Free energy of the four-state Potts antiferromagnet on the medial bow-tie lattice with two types of bond

The infinite medial bow-tie lattice has sites A to E in each cell (x,y). With a bare letter meaning cell 0, the bonds of type 1 are the translates of A–B, A–C, A–D(0,−1), A–E(0,−1), B–C, B–D, C–E and D–E; those of type 2 are the translates of B–C(−1,0) and D–E(−1,0). Each site has one of the colours a, b, c, d, and δᵢⱼ is 1 for equal colours and 0 otherwise. The Boltzmann weight has a factor (1/6)^δᵢⱼ for each bond of type 1 and (1/8)^δᵢⱼ for each bond of type 2. Z sums these weights on a box of N sites with free boundaries. Bound p = lim (ln Z)/N, which is −βf per site.

Bounds are rounded outwards (lower ones down, upper ones up). Gaps and percentages come from the printed numbers.

Label sublattices by x + y mod 2, and give the states a, b, c, d independent probabilities (5/44, 5/44, 3/22, 7/11) on A₀; (5/44, 5/44, 7/11, 3/22) on A₁; (54/89, 2/89, 26/89, 7/89) on B₀ and E₁; (54/89, 2/89, 7/89, 26/89) on B₁ and E₀; (2/89, 54/89, 26/89, 7/89) on C₀ and D₁; (2/89, 54/89, 7/89, 26/89) on C₁ and D₀. By Gibbs–Bogoliubov, p is at least any state's entropy plus its mean log weight, here 0.96906 + 0.20592 ln(1/6) + 0.02929 ln(1/8), so p ≥ 0.5391.

Order the sites by y, then x, then letter, and write the weight as a product of one factor W per site, which depends on that site and on a few earlier ones, its shield. Summing over the last site turns its W into a number R(shield), and so on backwards, so each site multiplies Z by between min R and max R. Moving a positive factor from some sites in one W to their translates in another leaves p unchanged, and can make R more even. Each site is numbered 0, and its shield 1, 2, … is the first k of its list.
A: E(0,−1), D(0,−1), C(−1,0), E(−1,0), D(1,−1), E(1,−1), D(2,−1)
B: A, C(−1,0), E(−1,0), D(1,−1), E(1,−1), D(−1,0), D(2,−1)
C: B, A, D(1,−1), E(1,−1), E(−1,0), D(2,−1), E(2,−1)
D: B, E(−1,0), C, D(−1,0), D(1,−1), E(1,−1), D(2,−1)
E: D, C, D(1,−1), E(1,−1), D(−1,0), E(−1,0), D(2,−1)
Shield states are listed up to permuting the colours.

With nothing moved, only the sites that interact with site 0 matter.
A: W = (1/6)^(δ₀₁ + δ₀₂), so R(aa) = 1/36 + 3 = 109/36, R(ab) = 2×1/6 + 2 = 7/3.
B: W = (1/6)^δ₀₁ · (1/8)^δ₀₂, so R(aa) = 1/48 + 3 = 145/48, R(ab) = 1/6 + 1/8 + 2 = 55/24.
C: W = (1/6)^(δ₀₁ + δ₀₂), so R(aa) = 1/36 + 3 = 109/36, R(ab) = 2×1/6 + 2 = 7/3.
D: W = (1/6)^δ₀₁ · (1/8)^δ₀₂, so R(aa) = 1/48 + 3 = 145/48, R(ab) = 1/6 + 1/8 + 2 = 55/24.
E: W = (1/6)^(δ₀₁ + δ₀₂), so R(aa) = 1/36 + 3 = 109/36, R(ab) = 2×1/6 + 2 = 7/3.
Hence 7/3 × 55/24 × 7/3 × 55/24 × 7/3 ≤ e^(5p) ≤ 109/36 × 145/48 × 109/36 × 145/48 × 109/36, and 0.840 ≤ p ≤ 1.107.

At k = 2, move factors from 1,2 of A to 0,1 of E and 1,2 of C to 0,1 of B.
A: W = (1/6)^(δ₀₁ + δ₀₂) · (3/4)^δ₁₂, so R(aa) = 1/48 + 3×3/4 = 109/48, R(ab) = 2×1/6 + 2 = 7/3.
B: W = (1/6)^δ₀₁ · (1/8)^δ₀₂ · (4/3)^δ₀₁, so R(aa) = 1/36 + 3 = 109/36, R(ab) = 2/9 + 1/8 + 2 = 169/72.
C: W = (1/6)^(δ₀₁ + δ₀₂) · (3/4)^δ₁₂, so R(aa) = 1/48 + 3×3/4 = 109/48, R(ab) = 2×1/6 + 2 = 7/3.
D: W = (1/6)^δ₀₁ · (1/8)^δ₀₂, so R(aa) = 1/48 + 3 = 145/48, R(ab) = 1/6 + 1/8 + 2 = 55/24.
E: W = (1/6)^(δ₀₁ + δ₀₂) · (4/3)^δ₀₁, so R(aa) = 1/27 + 3 = 82/27, R(ab) = 2/9 + 1/6 + 2 = 43/18.
Hence 109/48 × 169/72 × 109/48 × 55/24 × 43/18 ≤ e^(5p) ≤ 7/3 × 109/36 × 7/3 × 145/48 × 82/27, and 0.838 ≤ p ≤ 1.004.

At k = 3, move factors from 1,2 of A to 0,1 of E; 1,2 of B to 0,3 of A; 1,2 of C to 0,1 of B; 1,2 of D to 0,3 of B and 1,2 of E to 0,3 of D.
A: W = (1/6)^(δ₀₁ + δ₀₂) · (7/9)^δ₁₂ · (19/15)^δ₀₃, so R(aaa) = 0.027 + 3×0.778 = 2.361, R(aab) = 0.0216 + 0.9852 + 2×0.7778 ≈ 2.562, R(aba) = R(abb) = 0.211 + 0.167 + 2 = 2.378, R(abc) = 2×0.1667 + 1.2667 + 1 ≈ 2.600.
B: W = (1/6)^δ₀₁ · (1/8)^δ₀₂ · (15/19)^δ₁₂ · (13/10)^δ₀₁ · (9/7)^δ₀₃, so R(aaa) = 0.0275 + 3×0.7895 = 2.396, R(aab) = 0.0214 + 1.0150 + 2×0.7895 ≈ 2.615, R(aba) = 0.279 + 0.125 + 2 = 2.404, R(abb) = 0.2167 + 0.1607 + 2 ≈ 2.377, R(abc) = 0.2167 + 0.1250 + 1.2857 + 1 ≈ 2.627.
C: W = (1/6)^(δ₀₁ + δ₀₂) · (10/13)^δ₁₂, so R(aaa) = R(aab) = 5/234 + 3×10/13 = 545/234, R(aba) = R(abb) = R(abc) = 2×1/6 + 2 = 7/3.
D: W = (1/6)^δ₀₁ · (1/8)^δ₀₂ · (7/9)^(−δ₀₃ + δ₁₂), so R(aaa) = 1/48 + 3×7/9 = 113/48, R(aab) = 7/432 + 1 + 2×7/9 = 1111/432, R(aba) = 3/14 + 1/8 + 2 = 131/56, R(abb) = 1/6 + 9/56 + 2 = 391/168, R(abc) = 1/6 + 1/8 + 9/7 + 1 = 433/168.
E: W = (1/6)^(δ₀₁ + δ₀₂) · (9/7)^(δ₀₁ − δ₁₂), so R(aaa) = R(aab) = 1/36 + 3×7/9 = 85/36, R(aba) = R(abb) = R(abc) = 3/14 + 1/6 + 2 = 50/21.
Hence, rounding outwards, 2.360 × 2.377 × 545/234 × 391/168 × 85/36 ≤ e^(5p) ≤ 2.600 × 2.628 × 7/3 × 433/168 × 50/21, and 0.854 ≤ p ≤ 0.917.

Next, arbitrary moved factors are optimized for each side separately, the lower one by a local search. The upper bound is then the Markov entropy decomposition, which replaces the entropy per site by that of a site given its shield. Gaps are relative to Δ = p − 0.4616, the gain over uniformly random states, which is 0.436 at the midpoint of the best bounds.
k | shield states | p ≥ | p ≤ | gap/Δ | time
2 | 10 | 0.848 | 1.004 | 36% | 0.09 s
3 | 25 | 0.861 | 0.913 | 12% | 0.1 s
4 | 75 | 0.880 | 0.909 | 6.7% | 0.2 s
5 | 255 | 0.8941 | 0.9008 | 1.5% | 0.2 s
6 | 935 | 0.8959 | 0.8984 | 0.57% | 1 s
7 | 3,575 | 0.8965 | 0.8981 | 0.37% | 11 s

The Bethe approximation, 0.9138, lies 3.6% of Δ above the best upper bound. At k = 5, the upper bound is 1.107 with nothing moved, no better with one-site factors, 0.9043 with pairs, 0.9009 with triples and 0.9008 with four-site factors, as with all factors.

The local distribution that attains the k = 7 upper bound has, uncertified, ⟨δᵢⱼ⟩ = 0.060 on type 1 and ⟨δᵢⱼ⟩ = 0.036 on type 2, against 0.129 and 0.073 in the product state. With the weight (1/8)^(δᵢⱼ) changed to w^(δᵢⱼ), the bounds on p are these.
w | product state ≥ | k = 5 ≥ | k = 5 ≤
1/15 | 0.524 | 0.8868 | 0.8942
1/10 | 0.533 | 0.8910 | 0.8980
1/8 | 0.539 | 0.8941 | 0.9008
1/6 | 0.547 | 0.8993 | 0.9054
1/5 | 0.554 | 0.9033 | 0.9091
1/3 | 0.577 | 0.9194 | 0.9238